Freezing one spin at a time: a lower bound for a 12-site piece of the square lattice in the attractive Hubbard model

The sites, with one orbital each, lie on a square grid:

 1   2   3   4   5
 6       7   8   9
10  11  12

The 14 nearest-neighbour bonds are 1–2–3–4–5, 7–8–9, 10–11–12, 1–6, 3–7, 4–8, 5–9, 6–10 and 7–12. The Hamiltonian is H = −t Σ hᵢⱼ + U Σ nᵢ↑nᵢ↓, where hᵢⱼ = Σσ (c†ᵢσ cⱼσ + h.c.) hops along a bond. Here t = 1 and U = −4, so energies are in units of t.

We bound E₀, the lowest energy of this finite lattice model with 10 electrons, from below using only 12×12 matrices.

Bounds are rounded outwards (lower ones down, upper ones up), unless marked “about”. Gaps and percentages come from the printed numbers.

The one-electron levels are ±2.5662, ±1.8364, ±1.4583, ±1.2797, ±0.4673 and ±0.2433, so 10 free electrons close a shell below a gap of 0.2240. Minimizing the one-body part and the interaction separately gives about −35.22. From above, the best determinant found gives −25.567 and a Lanczos vector of spin 0 over 627,264 determinants gives E₀ ≤ −27.153, a correlation energy of 1.586.

Every multiplet has a state with five electrons of each spin. Write H = H↑ + H↓, where H↑ has the up spins' one-body terms and half of the interaction. The down electrons don't move in H↑ (a Falicov–Kimball model), so its minimum is found by freezing them on five sites, lowering those by 2, and filling the lowest five levels. H↓ has the same minimum. There are 792 patterns, in 396 symmetry classes, and all were bounded in interval arithmetic in 0.02 s. These are the lowest eight and the highest two. A bond is cut if just one of its ends holds a frozen electron.

frozen on | equivalent patterns | bonds cut | moving electrons there | energy ≥
{2, 5, 6, 7, 11} | 2 | 11 | 3.89 | −13.9894
{1, 4, 7, 9, 10} | 2 | 12 | 3.93 | −13.9841
{1, 3, 5, 8, 11} | 2 | 12 | 3.93 | −13.9827
{2, 4, 6, 7, 11} | 2 | 12 | 3.95 | −13.9716
{2, 4, 7, 9, 10} | 2 | 12 | 3.94 | −13.9552
{2, 6, 7, 9, 11} | 2 | 11 | 3.90 | −13.9266
{1, 3, 5, 8, 10} | 2 | 12 | 3.95 | −13.9045
{2, 5, 6, 8, 11} | 2 | 11 | 3.89 | −13.8971
{3, 4, 5, 8, 9} | 2 | 3 | 3.52 | −12.9607
{1, 2, 3, 4, 5} | 2 | 4 | 3.47 | −12.9316

With {2, 5, 6, 7, 11} frozen, the filled levels are −3.482, −3.014, −2.758, −2.647 and −2.089, and the next is −0.603. Before rounding, the filled levels add up to the table's first energy, so E₀ ≥ 2×(−13.9894) = −27.9788. That closes 90% of the distance from −35.22 to the upper bound and leaves 52% of the correlation energy.

Nothing yet makes the frozen and the moving electrons share one density, as the two spins do at Sᶻ = 0 in any multiplet. Adding Σ wᵢ(nᵢ↑ − nᵢ↓) to H↑ and subtracting it from H↓ leaves H unchanged, and keeps the halves mirror images. A moving electron now pays wᵢ and a frozen one −wᵢ. The table gives mean densities per spin and site for the pattern above, each rounded on its own, and tuned values of w, with w₁ = 0.

equivalent sites | frozen | moving | trial state | w
1, 11 | 1/2 | 0.49 | 0.45 | 0
2, 12 | 1/2 | 0.48 | 0.39 | 0.1
3, 7 | 1/2 | 0.46 | 0.46 | −0.02
4, 8 | 0 | 0.15 | 0.39 | 0.18
5, 9 | 1/2 | 0.42 | 0.39 | 0.17
6, 10 | 1/2 | 0.50 | 0.42 | −0.01

lowest patterns now | bonds cut | filled levels' sum ≥ | Σw over the pattern | energy ≥
{2, 5, 6, 8, 12} | 11 | −13.4289 | 0.54 | −13.9689
{2, 4, 6, 7, 11} | 12 | −13.7183 | 0.25 | −13.9683
{2, 4, 7, 9, 10} | 12 | −13.5479 | 0.42 | −13.9679
{1, 4, 7, 9, 10} | 12 | −13.6473 | 0.32 | −13.9673
{2, 5, 6, 7, 11} | 11 | −13.7271 | 0.24 | −13.9671
{1, 3, 5, 8, 11} | 12 | −13.6363 | 0.33 | −13.9663

So E₀ ≥ 2×(−13.9689) = −27.9378, and the gap shrinks by 5%, to 49% of the correlation energy. For other U and electron numbers N the same steps give:

U | N | a lowest pattern at w = 0 | bonds cut | E₀ ≥ | with tuned w | E₀ ≤ (determinant)
0.5 | 10 | {2, 5, 6, 8, 12} | 11 | −14.323 | −14.272 | −14.166
2 | 10 | {2, 5, 6, 8, 11} | 11 | −12.240 | −12.158 | −11.114
4 | 10 | {2, 5, 6, 9, 12} | 8 | −10.388 | −10.276 | −7.940
8 | 10 | {1, 2, 5, 9, 12} | 6 | −8.843 | −8.495 | −5.372
16 | 10 | {1, 2, 5, 6, 9} | 4 | −7.944 | −7.522 | −4.586
−4 | 4 | {6, 8} | 5 | −12.251 | −12.161 | −10.863
−4 | 6 | {1, 4, 11} | 7 | −17.788 | −17.756 | −15.888
−4 | 8 | {1, 5, 7, 11} | 9 | −23.104 | −23.052 | −20.822
−4 | 12 | {2, 4, 6, 7, 9, 11} | 14 | −32.742 | −32.742 | −30.255
−4 | 14 | {2, 4, 5, 6, 7, 8, 11} | 11 | −35.979 | −35.938 | −33.567
−4 | 16 | {2, 4, 5, 6, 7, 8, 10, 12} | 9 | −39.104 | −39.052 | −36.823